Bounds from concavity in the t–J model on the ladder with decorated rungs at n = 1/3

Spin-½ electrons move on an infinite one-dimensional lattice with sites A, B and C in each cell, and the operators c are projected so that no site is doubly occupied. Each cell's bonds, with the far end's cell offset in brackets, are of two types:
  α (legs): A–A(1), C–C(1), with t = 1, J = 2
  β (rungs): A–B, B–C, with t = 1.5, J = 4.5
Coordination numbers are 3 for A and C, and 2 for B.

  H = Σ_bonds [−t T_ij + J(S_i·S_j − (1/4) n_i n_j)],

with T_ij = Σ_σ (c†_iσ c_jσ + h.c.), n_i = n_i↑ + n_i↓ and S_i the spin at i. There are n = 1/3 electrons per site, or 1 per cell, and e is the ground-state energy per site. Let x = 1.5 be the hopping on the β bonds. What do energy bounds at other values of x prove about w = ⟨∂H/∂x⟩ per site, in any ground state at x = 1.5?

Bounds on e and w are rounded outwards (lower ones down, upper ones up), and a tiny safety margin can shift even round values. Gaps come from the printed numbers.

Here w = −(2/3)⟨T_ij on β bonds⟩, averaged over equivalent terms. The ground state at x = 1.5 is a trial state at any other x, so e(x) ≤ e(1.5) + (x − 1.5)w. A lower bound at a larger x therefore limits w from below, and one at a smaller x from above.

Lower bounds come from Anderson's argument. In a symmetry-averaged state equivalent terms have equal means, so one cell of H − μ Σ n_i has the same mean as any cluster operator h with the same total coefficient for each type of term. That mean is at least the lowest level of h over all particle numbers. The equivalent sites are A ~ C. The coefficients are optimized on the sites A0 A1 B1 C1 A2, and then on A0 C0 A1 B1 C1 A2 B2 C2 A3 C3, there with T_ij and S_i·S_j allowed on further pairs, in 3 s a point. Sites are named by position, so B1 is site B of cell 1. Upper bounds are from matrix-product states of bond dimension up to 56. The gap between the two is given relative to the energy that the upper bound gains over uncorrelated sites, filled at random.

At x = 1.5, with sites numbered from 1 as listed, the coefficients on five sites, at μ = −3.62, round to
  h = −2(T_12 + T_25)/2 − 0.97 T_23 − 2.03 T_34 + 4(S_1·S_2 + S_2·S_5)/2 + 4.23 S_2·S_3 + 4.77 S_3·S_4 − (n_1 n_2 + n_2 n_5)/2 − 0.76 n_2 n_3 − 1.49 n_3 n_4 + 1.54(n_1 + n_5)/2 + 3.48 n_2 + 2.22 n_4 + 3.62 n_3.
With 0, 1, 2, … electrons the lowest levels are about 0.000, 0.07, 0.001, 0.36, 0.50, 1.45. The proved minimum gives e ≥ [−0.0001 − 3.62]/3 ≥ −1.207.

At x = 3, the coefficients on five sites, at μ = −4.8, round to
  h = −2(T_12 + T_25)/2 − 4.83 T_23 − 1.17 T_34 + 4(S_1·S_2 + S_2·S_5)/2 + 6.17 S_2·S_3 + 2.83 S_3·S_4 − (n_1 n_2 + n_2 n_5)/2 − 3.35 n_2 n_3 + 1.1 n_3 n_4 + 1.95(n_1 + n_5)/2 + 6.78 n_2 + 0.87 n_4 + 4.8 n_3.
The levels are about 0.00, −0.386, −0.383, 0.58, 1.80, 5.26. The proved minimum gives e ≥ [−0.3858 − 4.8]/3 ≥ −1.729. A separate certificate, not shown, has less rounded coefficients, and its own minimum over all particle numbers gives −1.728.

The table's other lower bounds, including all those on 10 sites, come from separate certificates that are not shown. Unless stated otherwise, what follows uses the better lower bound in each row.
x | lower bound, 5 sites | lower bound, 10 sites | upper bound | uncorrelated sites | gap
0 | −1.022 | −0.981 | – | – | –
0.375 | −1.026 | −0.981 | – | – | –
0.75 | −1.044 | −0.981 | −0.915 | −0.120 | 8.3%
1.125 | −1.099 | −1.014 | – | – | –
1.5 | −1.207 | −1.097 | −1.063 | −0.120 | 3.6%
2.25 | −1.446 | −1.340 | – | – | –
3 | −1.728 | −1.624 | −1.589 | −0.120 | 2.4%
4.5 | −2.354 | −2.268 | – | – | –
6 | −3.020 | −2.951 | – | – | –

The chords from x = 1.5 are:
  to 0: w ≤ (−1.063 + 0.981)/1.5 ≤ −0.054
  to 0.375: w ≤ (−1.063 + 0.981)/1.125 ≤ −0.072
  to 0.75: w ≤ (−1.063 + 0.981)/0.75 ≤ −0.109
  to 1.125: w ≤ (−1.063 + 1.014)/0.375 ≤ −0.130
  to 2.25: w ≥ (−1.340 + 1.063)/0.75 ≥ −0.370
  to 3: w ≥ (−1.624 + 1.063)/1.5 ≥ −0.374
  to 4.5: w ≥ (−2.268 + 1.063)/3 ≥ −0.402
  to 6: w ≥ (−2.951 + 1.063)/4.5 ≥ −0.420
So −0.370 ≤ w ≤ −0.130, from x = 2.25 and 1.125. The trial state has −0.274 (uncertified). With five sites the range is −0.431 to −0.032.

At x = 0.75 the best chords go to 1.5 and 0: w ≥ (−1.097 + 0.915)/0.75 ≥ −0.243 and w ≤ (−0.915 + 0.981)/0.75 ≤ 0.088, against −0.103 in the trial state.
At x = 3 the best chords go to 4.5 and 2.25: w ≥ (−2.268 + 1.589)/1.5 ≥ −0.453 and w ≤ (−1.589 + 1.340)/0.75 ≤ −0.332, against −0.411 in the trial state.
Thus w falls by at least 0.089 from x = 0.75 to 3. Concavity also fills in the table: e(1.875) is at least the average of −1.097 and −1.340, so at least −1.219, and at most −1.063 + 0.375 × (−0.130) ≤ −1.111.